Testing seven moments of two boson modes

The a are boson annihilation operators. Does any state have these means?
  (a) ⟨a₁²⟩ = 0.96, ⟨a₁²a₂⟩ = 0.2, ⟨a₁†a₁⟩ = 1.1, ⟨a₂†a₂⟩ = 0.2, ⟨a₁†a₁³⟩ = 1, ⟨a₁†a₁a₂⟩ = −0.2, ⟨a₁†²a₁²⟩ = 0.26
  (b) ⟨a₁²⟩ = −0.2, ⟨a₁²a₂⟩ = −0.2, ⟨a₁†a₁⟩ = 0.1, ⟨a₂†a₂⟩ = 0.7, ⟨a₁†a₁³⟩ = −0.1, ⟨a₁†a₁a₂⟩ = −0.3, ⟨a₁†²a₁²⟩ = 0.1
  (c) ⟨a₁²⟩ = 0.2, ⟨a₁²a₂⟩ = 0, ⟨a₁†a₁⟩ = 0.3, ⟨a₂†a₂⟩ = 0.5, ⟨a₁†a₁³⟩ = 0.2, ⟨a₁†a₁a₂⟩ = 0.4, ⟨a₁†²a₁²⟩ = 0.1
  (d) ⟨a₁²⟩ = 0.2, ⟨a₁²a₂⟩ = 0, ⟨a₁†a₁⟩ = 0.1, ⟨a₂†a₂⟩ = 0.8, ⟨a₁†a₁³⟩ = 0.6, ⟨a₁†a₁a₂⟩ = 0.3, ⟨a₁†²a₁²⟩ = 0.3

(a) For A = x₁·a₂ + x₂·a₁†² + x₃·a₁†a₁ with real x, every state has ⟨A†A⟩ = xᵀMx ≥ 0. Here Mᵢⱼ is the real part of ⟨Oᵢ†Oⱼ⟩, for the operators O in A. The given means are real, so the adjoint of each operator has the same mean:
  M₁₁ = ⟨a₂†a₂⟩; M₁₂ = ⟨a₁²a₂⟩; M₁₃ = ⟨a₁†a₁a₂⟩
  M₂₂ = 2 + 4⟨a₁†a₁⟩ + ⟨a₁†²a₁²⟩; M₂₃ = 2⟨a₁²⟩ + ⟨a₁†a₁³⟩
  M₃₃ = ⟨a₁†a₁⟩ + ⟨a₁†²a₁²⟩
With the given numbers, M = [[0.2, 0.2, −0.2], [0.2, 6.66, 2.92], [−0.2, 2.92, 1.36]]. No principal 2 × 2 minor is negative. Completing squares,
  50xᵀMx = 10(x₁ + x₂ − x₃)² + (2/29)(78x₂ + 29x₃)² − (2801/29)x₂².

The squared forms are independent, so a negative coefficient makes xᵀMx negative for some x, and no state has these means. For example, A = a₂ + 2a₁†a₁ − a₁†² demands 2 − 8⟨a₁²⟩ + 8⟨a₁†a₁⟩ + ⟨a₂†a₂⟩ − 2⟨a₁²a₂⟩ + 4⟨a₁†a₁a₂⟩ − 4⟨a₁†a₁³⟩ + 5⟨a₁†²a₁²⟩ ≥ 0, but 2 − 8·0.96 + 8·1.1 + 0.2 − 2·0.2 + 4·(−0.2) − 4 + 5·0.26 = −0.58.

(b) With the given numbers, M = [[0.7, −0.2, −0.3], [−0.2, 2.5, −0.5], [−0.3, −0.5, 0.2]]. Completing squares,
  10xᵀMx = (1/2)(−3x₁ − 5x₂ + 2x₃)² + (1/10)(5x₁ − 19x₂)² − (118/5)x₂².

No state has these means: A = a₂ + 3a₁†a₁ + a₁†² demands 2 + 12⟨a₁²⟩ + 13⟨a₁†a₁⟩ + ⟨a₂†a₂⟩ + 2⟨a₁²a₂⟩ + 6⟨a₁†a₁a₂⟩ + 6⟨a₁†a₁³⟩ + 10⟨a₁†²a₁²⟩ ≥ 0, but 2 + 12·(−0.2) + 13·0.1 + 0.7 + 2·(−0.2) + 6·(−0.3) + 6·(−0.1) + 10·0.1 = −0.2.

(c) With the given numbers, M = [[0.5, 0, 0.4], [0, 3.3, 0.6], [0.4, 0.6, 0.4]]. Completing squares,
  10xᵀMx = (1/5)(5x₁ + 4x₃)² + (1/5)(15x₂ + 2x₃)² − 12x₂².

No state has these means: A = 3a₂ − 4a₁†a₁ + a₁†² demands 2 − 16⟨a₁²⟩ + 20⟨a₁†a₁⟩ + 9⟨a₂†a₂⟩ + 6⟨a₁²a₂⟩ − 24⟨a₁†a₁a₂⟩ − 8⟨a₁†a₁³⟩ + 17⟨a₁†²a₁²⟩ ≥ 0, but 2 − 16·0.2 + 20·0.3 + 9·0.5 − 24·0.4 − 8·0.2 + 17·0.1 = −0.2.

(d) With the given numbers, M = [[0.8, 0, 0.3], [0, 2.7, 1], [0.3, 1, 0.4]]. Completing squares,
  10xᵀMx = (1/8)(8x₁ + 3x₃)² + (1/184)(80x₂ + 23x₃)² − (179/23)x₂².

No state has these means: A = a₂ − 2a₁†a₁ + a₁†² demands 2 − 8⟨a₁²⟩ + 8⟨a₁†a₁⟩ + ⟨a₂†a₂⟩ + 2⟨a₁²a₂⟩ − 4⟨a₁†a₁a₂⟩ − 4⟨a₁†a₁³⟩ + 5⟨a₁†²a₁²⟩ ≥ 0, but 2 − 8·0.2 + 8·0.1 + 0.8 − 4·0.3 − 4·0.6 + 5·0.3 = −0.1.